Slicing a valley into transverse oscillators

A particle in two dimensions has H = −∇² + V with V = 2x⁴ + x²/2 + 64(y − x²)² (ħ²/2m = 1). E₀ is its lowest energy. Bound E₀ from below by solving for y at fixed x, and from above by a trial state.

Bounds are rounded outwards (lower ones down, upper ones up). Gaps and percentages come from the rounded numbers as printed.

At fixed x the y oscillator has energy at least 8. So E₀ is at least the lowest level of a particle on the line, for which now V = 2x⁴ + x²/2 + 8. Its ground state is even, so work on x > 0. For real W(x), integrating ‖ψ′ + Wψ‖² by parts gives H = A†A + U, with A = d/dx + W and U = V + W′ − W² (W(0) = 0 leaves no boundary term). As A†A ≥ 0, E₀ ≥ inf U, and a number lies under U if the difference can be written with no negative term.

With W = ax, U = 2x⁴ + (1/2 − a²)x² + a + 8, and inf U is largest near a = 1.39. For W = x,
  W′ = 1 and W² = x²
  U = 2x⁴ − x²/2 + 9
  U − 287/32 = 2x⁴ − x²/2 + 1/32 = 2(x² − 1/8)² ≥ 0
so E₀ ≥ 287/32 > 8.96.

With W = bx² + ax, U = (2 − b²)x⁴ − 2abx³ + (1/2 − a²)x² + 2bx + a + 8, and inf U is largest near a = 1.34 and b = 0.454. For W = x²/3 + 4x/3,
  W′ = 2x/3 + 4/3 and W² = x⁴/9 + 8x³/9 + 16x²/9
  U = 17x⁴/9 − 8x³/9 − 23x²/18 + 2x/3 + 28/3
  U − 754/81 = 17x⁴/9 − 8x³/9 − 23x²/18 + 2x/3 + 2/81 = (x − 2/3)²(17x²/9 + 44x/27 + 1/18) + 4x/243 ≥ 0
so E₀ ≥ 754/81 > 9.30.

Upper bound, in the plane. Under ψ², let x and y − κx² be independent Gaussians with variances α and β, and means 0. The Gaussian has ⟨H⟩ = 1/(4α) + 1/(4β) + ακ²/β + 6α² + α/2 + 64β + 192α²(1 − κ)², and α = 1/8, β = 1/15 and κ = 2/3 give E₀ ≤ 2 + 15/4 + 5/6 + 5/32 + 64/15 + 1/3 = 5443/480 < 11.34.

So 9.30 ≤ E₀ ≤ 11.34, a gap of 18% of the zero-point energy. Numerically (uncertified) E₀ ≈ 11.057. On the same scale the lower bounds 8.96 and 9.30 miss it by 19% and 16%, and the upper by 2.6%. The problem on the line has its level near 9.476, so slicing causes 90% of the best lower bound's miss.